Weighted clusters for the transverse-field Ising antiferromagnet on an eight-coordinated tetragonal net, J = (0.3, 1, 1), h = 2.5

Spins 1/2 with Pauli matrices X, Y, Z sit on an infinite eight-coordinated tetragonal net. Its 3D cell has four sites (A1 to A4), and A1(1,0,0) is A1 shifted by (1,0,0) cells. Each cell's 16 bonds form three symmetry classes:
class 1, J₁ = 0.3: A1–A1(1,0,0), A2–A2(0,1,0), A3–A3(1,0,0), A4–A4(0,1,0) (making chains)
class 2, J₂ = 1: A1–A2, A1–A2(−1,1,0), A1–A2(−1,0,−1), A1–A2(0,1,−1), A3–A4, A3–A4(−1,1,0), A3–A4(−1,0,1), A3–A4(0,1,1) (making separate nets)
class 3, J₃ = 1: A1–A4(−1,0,0), A1–A4(0,1,0), A2–A3, A2–A3(1,−1,0) (making chains)
H = Σ J ZᵢZⱼ − h Σ Xᵢ counts each bond once, with h = 2.5. Bound the ground-state energy per site, e.

Bounds are rounded outwards (lower ones down, upper ones up). Gaps and percentages come from the printed numbers.

Let z₁, z₂, z₃ be the means of ⟨ZZ⟩ over each class and x that of ⟨X⟩ over the sites. Then e = 0.3 z₁ + 2z₂ + z₃ − 2.5 x. A site's X term anticommutes with its half of its bonds, of norm 3.3. Their squares add, so e ≥ −√(2.5² + 3.3²) ≥ −4.1401.

Any state bounds e from above. These repeat a unit along the given cell vectors, perhaps with commuting or disjoint gates on top, so that interval arithmetic can evaluate them on the infinite lattice.
optimized unit | repeated by | e ≤
four unentangled spins | (1,0,0) (0,1,0) (0,0,1) | −3.2787
four spins with 16 commuting gates exp(−iθSᶻSᶻ), one a bond, in local axes | (1,0,0) (0,1,0) (0,0,1) | −3.2868
one 16-site cluster | (2,1,−1) (1,−1,0) (0,1,1) | −3.2823
one 16-site cluster joined by four 4-site gates | (2,1,−1) (1,−1,0) (0,1,1) | −3.2846

For Anderson's cluster bound, spread one cell's total couplings, 1.2 for z₁, 8 for z₂, 4 for z₃ and −10 for x, over the matching terms in a cluster, to make an operator W. Averaged over its symmetry copies, ⟨W⟩ = 4e in the ground state, so e ≥ λ/4 for its lowest eigenvalue λ. The weights can be tuned, and other terms added with weights that cancel over equivalent places, since neither changes that average. These are four of 34 clusters tried with tuned weights, each the best trade-off of bound and simplicity in its size range, except III, picked as a weaker contrast:
I, a square with two of its 24 neighbours: A1, A1(1,0,0), A4, A4(0,1,0), A2(0,1,0), A3(1,0,0)
II, a class-2 bond with five of its 14 neighbours and one further site: A1, A2, A1(1,0,0), A2(0,1,0), A3, A2(−1,1,0), A3(1,−1,0), A4
III, a square with four of its 24 neighbours: A1, A1(1,0,0), A4, A4(0,1,0), A2(0,0,−1), A3(0,0,−1), A2(0,1,−1), A3(1,0,−1)
IV, a class-2 bond with seven of its 14 neighbours and two further sites: A1, A2, A1(1,0,0), A2(0,1,0), A3, A2(−1,1,0), A4(0,1,0), A4, A3(1,−1,0), A3(1,0,0), A1(1,−1,0)

The table has certified lower bounds on e, with the number of free weights in brackets. The gap is from a row's best bound to the best trial state's energy, relative to that energy's magnitude, 3.2868.
cluster | sites | bonds by class | equal weights | tuned weights | added pair terms | added three-site terms | gap | seconds
I | 6 | 2+2+3 | −3.6806 | −3.4938 (3) | −3.4423 (8) | −3.4421 (15) | 4.7% | 0.2
II | 8 | 2+5+4 | −3.5342 | −3.3875 (15) | −3.3334 (49) | −3.3295 (165) | 1.3% | 11
III | 8 | 4+4+4 | −3.4340 | −3.4340 (3) | −3.4340 (10) | −3.4340 (17) | 4.5% | 0.2
IV | 11 | 4+7+6 | −3.4441 | −3.3334 (24) | −3.3075 (121) | not run | 0.63% | 43
On IV, tuned weights close 70% of the gap from −3.4441 and added pair terms 16%.

Number the sites of III from 1 to 8. Equal weights put 0.3 for z₁ on 1–2, 3–4, 5–7, 6–8; 2 for z₂ on 1–7, 2–5, 3–8, 4–6; 1 for z₃ on 1–4, 2–3, 5–6, 7–8; −1.25 for x on 1, 2, 3, 4, 5, 6, 7, 8. Interval Cholesky factorization proves W ≥ −13.7357, so e ≥ −3.4340.

The best lower bound is the table's entry for IV with added pair terms, whose certificate isn't printed. So −3.3075 ≤ e ≤ −3.2868, which is 0.0081 to 0.0288 below the unentangled state's −3.2787.
uncertified mean | optimum of cluster IV | best trial state | difference × coefficient in e
z₁ | 0.6647 | 0.7683 | 0.0311
z₂ | −0.7406 | −0.7757 | −0.0702
z₃ | −0.7109 | −0.7757 | −0.0648
x | 0.5259 | 0.4761 | 0.1245
The last column adds up to 0.0206, which differs from cluster IV's gap of 0.0207 owing to rounding.

Retuning cluster IV, without added terms, at other values of h gives these bounds, beside its uncertified means:
h | e ≥ | z₁ | z₂ | z₃ | x
1 | −2.7933 | 0.96 | −0.96 | −0.96 | 0.19
1.5 | −2.9122 | 0.91 | −0.92 | −0.92 | 0.29
2 | −3.0854 | 0.77 | −0.84 | −0.82 | 0.41
3 | −3.6660 | 0.04 | −0.53 | −0.42 | 0.73
3.5 | −4.0516 | −0.08 | −0.44 | −0.33 | 0.81
4.5 | −4.9028 | −0.12 | −0.32 | −0.24 | 0.89
Used as a trial state at another h, the original ground state has energy e + (−x)(h − 2.5), which can't be below that row's bound. Since e ≤ −3.2868, h = 3 gives x ≤ (−3.6660 + 3.2868)/(−0.5) ≤ 0.759 and h = 2 gives x ≥ (−3.0854 + 3.2868)/0.5 ≥ 0.402.